Contact forces on a line: energy bounds for AAB, AAC and AABC with masses 3 : 2 : 1

Particles on a continuous line, at zero total momentum, have H = Σpᵢ²/2mᵢ − Σgᵢⱼ δ(xᵢ − xⱼ), with ħ = 1, masses m_A = 3, m_B = 2 and m_C = 1, and couplings g_AA = 3, g_AB = 1, g_AC = 2 and g_BC = −1. Like particles are bosons. Bound the bottom E of the spectrum of AAB, AAC and AABC, and test its stability.

Bounds given as decimals are rounded outwards (lower ones down, upper ones up), and decimal values of ε down. Percentages come from the printed numbers.

Pairs. If the kinetic energy is shared out as Σaᵢⱼpᵢⱼ², with pᵢⱼ conjugate to xᵢ − xⱼ, each attractive pair contributes at least −g²/4a. With μ the reduced mass, the naive a = 1/[2μ(N − 1)], for N particles, drops the pairs' overall motion, and Hall and Post's a = (mᵢ + mⱼ)/(2μΣm) does not. Their optimized version also mixes spectators' momenta into each pᵢⱼ (particles are numbered alphabetically). Percentages are gaps to the best upper bound, relative to its size.
For AAB, the attractive pairs AA and AB get a = (1/6, 5/24) and E ≥ −27/2 + 2 × (−6/5) = −159/10 (75%), or a = (1/4, 25/96) and E ≥ −9 + 2 × (−24/25) = −273/25 (21%). With p₁₂ = (p₁ − p₂)/2 and p₁₃ = (p₁ − p₃)/2 + (1/3)p₂, the shares can be a = (0.32231, 0.19834), rounded down, and E ≥ −9.502 (4.9%).
For AAC, the attractive pairs AA and AC get a = (1/6, 1/3) and E ≥ −27/2 + 2 × (−3) = −39/2 (63%), or a = (2/7, 8/21) and E ≥ −63/8 + 2 × (−21/8) = −105/8 (9.4%). With p₁₂ = (p₁ − p₂)/2 and p₁₃ = (p₁ − p₃)/2 + (1/3)p₂, the shares can be a = (0.3140, 0.3471), rounded down, and E ≥ −12.93 (7.8%).
For AABC, the attractive pairs AA, AB and AC get a = (1/9, 5/36, 2/9) and E ≥ −81/4 + 2 × (−9/5) + 2 × (−9/2) = −657/20 (149%), or a = (2/9, 25/108, 8/27) and E ≥ −81/8 + 2 × (−27/25) + 2 × (−27/8) ≥ −19.04 (44%). With p₁₂ = (p₁ − p₂)/2, p₁₃ = (p₁ − p₃)/2 + (51/143)p₂ + (101/286)p₄ and p₁₄ = (p₁ − p₄)/2 + (79/240)p₂ + (13/40)p₃, the shares can be a = (0.30524, 0.19008, 0.34735), rounded down, and E ≥ −15.76 (20%).

Orderings. Cut space into the orderings of the particles, and split each contact's g into shares y and y′ for the two orderings that meet there. In one ordering, give the particles numbers u that step up by y from left to right. Completing the squares |∂ᵢΨ + 2mᵢuᵢΨ|², with Σmu shifted to 0, absorbs those shares and leaves the energy ε = −2[Σmu² − (Σmu)²/Σm], so E ≥ min ε. One choice is y = g/2. Another is Barta's, 2mᵢuᵢ = −∂ᵢ ln ψ for ψ = exp(−Σκᵢⱼ|xᵢ − xⱼ|) with κ = μg, and then ε is ψ's local energy. Mirror images are counted together.
For AAB, κ = 9/2 (AA) and 6/5 (AB).
ordering | ε for y = g/2 | 2mu from ψ | its ε
AAB | −183/16 | −57/10, 33/10, 12/5 | −8.670
ABA | −3 | −57/10, 0, 57/10 | −10.830
Halving is limited by AAB, where u = (0, 3/2, 2) and E ≥ −2[59/4 − (17/2)²/8] = −183/16 (26%). Barta's choice is limited by ABA, and gives E ≥ −10.830 (20%).
For AAC, κ = 9/2 (AA) and 3/2 (AC).
ordering | ε for y = g/2 | 2mu from ψ | its ε
AAC | −12 | −6, 3, 3 | −12
ACA | −12 | −6, 0, 6 | −12
The local energy is the same in every ordering, so ψ is the exact ground state.
For AABC, κ = 9/2 (AA), 6/5 (AB), 3/2 (AC) and −2/3 (BC).
ordering | ε for y = g/2 | 2mu from ψ | its ε
AABC | −106/9 | −36/5, 9/5, 46/15, 7/3 | −1069/75
AACB | −136/9 | −36/5, 9/5, 11/3, 26/15 | −1249/75
ABAC | −7 | −36/5, 2/3, 21/5, 7/3 | −1081/75
ABCA | −31/9 | −36/5, 2/3, −2/3, 36/5 | −1321/75
ACAB | −19 | −36/5, 2/3, 24/5, 26/15 | −1009/75
BAAC | −19 | −26/15, −24/5, 21/5, 7/3 | −769/75
Halving is limited by ACAB, where u = (0, 1, 2, 5/2) and E ≥ −2[51/2 − 12²/9] = −19 (44%). Barta's choice is limited by ABCA, and gives E ≥ −1321/75 (34%).

Best shares. Maximizing min ε, with y + y′ ≥ g at each contact, is a convex problem, whose solution is rounded here. The last column compares its multipliers with the orderings' probabilities in the best one-term trial state, each rounded so that they add up to 1. For AAB:
ordering | y | ε | probability
AAB | 1.5, 0.13 | −9.074 | 0.798 / 0.814
ABA | 0.87, 0.87 | −9.083 | 0.202 / 0.186
So E ≥ −9.083, and with six decimals in y, E ≥ −9.076 (0.15%, 0.05 s).
For AABC:
ordering | y | ε | probability
AABC | 1.5, 0.45, 0.221 | −13.31 | 0.144 / 0.141
AACB | 1.5, 1.133, −1.221 | −13.31 | 0.236 / 0.190
ABAC | 1.194, 0.55, 0.684 | −13.31 | 0.115 / 0.107
ABCA | 1.263, −0.5, 1.316 | −13.32 | 0.049 / 0.041
ACAB | 1.109, 0.867, −0.263 | −13.30 | 0.142 / 0.145
BAAC | −0.194, 1.5, 0.891 | −13.32 | 0.314 / 0.376
So E ≥ −13.32, and with six decimals in y, E ≥ −13.31 (0.99%, 0.04 s).

Upper bounds. The state exp(−Σ c × gap between neighbours) is continuous if each rate c depends only on the two groups that the gap separates, and an ordering then has weight Π1/c, as does its mirror image.
For AAB, ψ has c = 57/10 (A|AB) and 12/5 (B|AA), and the weighted mean of its unrounded ε gives E ≤ −9.045. Rates (5.7, 2.6) give −9.057, and a sum of six such terms gives −9.062 (0.2 s).
For AABC, ψ has c = 36/5 (A|ABC), 26/15 (B|AAC), 7/3 (C|AAB), 27/5 (AA|BC) and 98/15 (AB|AC), and the weighted mean of its ε gives E ≤ −12.95. Rates (7, 2, 2.7, 5.2, 6.8) give −13.12, and a sum of six such terms gives −13.18 (4.7 s).

Result. The same method bounds the fragments, whose energies are the break-up thresholds. For AAB, −9.076 ≤ E ≤ −9.062. The thresholds obey E(AA) ≥ −27/4 and E(AB) ≥ −3/5, so AAB is stable by at least 2.3. For AAC, E = −12. The thresholds obey E(AA) ≥ −27/4 and E(AC) ≥ −3/2, so AAC is stable by at least 5.2. For AABC, −13.31 ≤ E ≤ −13.18. The thresholds obey E(AAC) ≥ −12.00, E(AAB) ≥ −9.08, E(BC) + E(AA) ≥ −6.75 and E(AC) + E(AB) ≥ −2.10, and the rest are no lower than the last, so AABC is stable by at least 1.1.